A particle on a graph of five sites and five bonds with two leads

A particle hops with amplitude −1 along the bonds 1–2, 1–3, 2–4, 3–4, 4–5, and along semi-infinite chains: one at site 1 and one at site 5. The graph's sites have energies ε, and the chains' sites 0. Is the bottom of the spectrum, E₀, a bound state below the band edge −2?
  (a) ε = (0, 0, 1, 0, 0)
  (b) ε = (1, 3, 1, 3, 3)
  (c) ε = (0, 0, 0, 0, 0)
  (d) ε = (0, 0, 1, 0, 1)

Bounds are rounded outwards (lower ones down, upper ones up). Percentages come from the rounded numbers as printed.

(a) No hopping is positive, so for any positive ψ, H minus the ratios Hψ/ψ is a sum of squares. The least ratio is therefore a lower bound, even if ψ is not normalizable. Let ψ change by a factor x with each step out along a chain, where the ratio is then −x − 1/x. With x = 2/3 and ψ = (24, 22, 15, 24, 16), Hψ on the graph is
  −22 − 15 − 16 = −53, −24 − 24 = −48, 15 − 24 − 24 = −33, −22 − 15 − 16 = −53, −24 − 32/3 = −104/3
The least ratio is −53/24 there and −13/6 outside, so E₀ ≥ −53/24 ≥ −2.2084.

For an upper bound, take x = 2/3 and ψ = (8, 7, 5, 8, 5). A chain at site i has the amplitudes ψᵢx, ψᵢx², …, which add ψᵢ²x²/(1 − x²) to the squared norm and −2ψᵢ²x/(1 − x²) to the energy. Over the chains Σψᵢ² = 89, so ⟨H⟩ = [−2(56 + 40 + 56 + 40 + 40) + 25 − 89·(12/5)]/[227 + 89·(4/5)] = −3263/1491 ≤ −2.1884. As that is below −2, the particle binds.

Hence −2.2084 ≤ E₀ ≤ −2.1884, a gap of 11% of the trial state's binding energy (2.1884 − 2 = 0.1884). Numerically (uncertified) E₀ ≈ −2.1896, so the lower bound has 94% of the slack.

(b) With x = 1 and ψ = (3, 1, 2, 1, 1), Hψ is
  3 − 1 − 2 − 3 = −3, 3 − 3 − 1 = −1, 2 − 3 − 1 = −2, 3 − 1 − 2 − 1 = −1, 3 − 1 − 1 = 1
The least ratio is −1 there and −2 outside, so E₀ ≥ −2. So nothing binds below the band. Long waves on a chain approach −2, so E₀ = −2.

(c) With x = 7/12 and ψ = (22, 19, 19, 22, 13), Hψ is
  −19 − 19 − 77/6 = −305/6, −22 − 22 = −44, −22 − 22 = −44, −19 − 19 − 13 = −51, −22 − 91/12 = −355/12
The least ratio is −51/22 there and −193/84 outside, so E₀ ≥ −51/22 ≥ −2.3182.

For an upper bound, take x = 4/7 and ψ = (7, 6, 6, 7, 4). Over the chains Σψᵢ² = 65, so ⟨H⟩ = [−2(42 + 42 + 42 + 42 + 28) − 65·(56/33)]/[186 + 65·(16/33)] = −224/97 ≤ −2.3092. As that is below −2, the particle binds.

Hence −2.3182 ≤ E₀ ≤ −2.3092, a gap of 2.9% of the trial state's binding energy (2.3092 − 2 = 0.3092). Numerically E₀ ≈ −2.30940, so the lower bound has 98% of the slack.

(d) With x = 7/10 and ψ = (22, 19, 13, 19, 8), Hψ is
  −19 − 13 − 77/5 = −237/5, −22 − 19 = −41, 13 − 22 − 19 = −28, −19 − 13 − 8 = −40, 8 − 19 − 28/5 = −83/5
The least ratio is −41/19 there and −149/70 outside, so E₀ ≥ −41/19 ≥ −2.1579.

For an upper bound, take x = 2/3 and ψ = (8, 7, 5, 7, 3). Over the chains Σψᵢ² = 73, so ⟨H⟩ = [−2(56 + 40 + 49 + 35 + 21) + 25 + 9 − 73·(12/5)]/[196 + 73·(4/5)] = −679/318 ≤ −2.1352. As that is below −2, the particle binds.

Hence −2.1579 ≤ E₀ ≤ −2.1352, a gap of 17% of the trial state's binding energy (2.1352 − 2 = 0.1352). Numerically E₀ ≈ −2.1368, so the lower bound has 93% of the slack.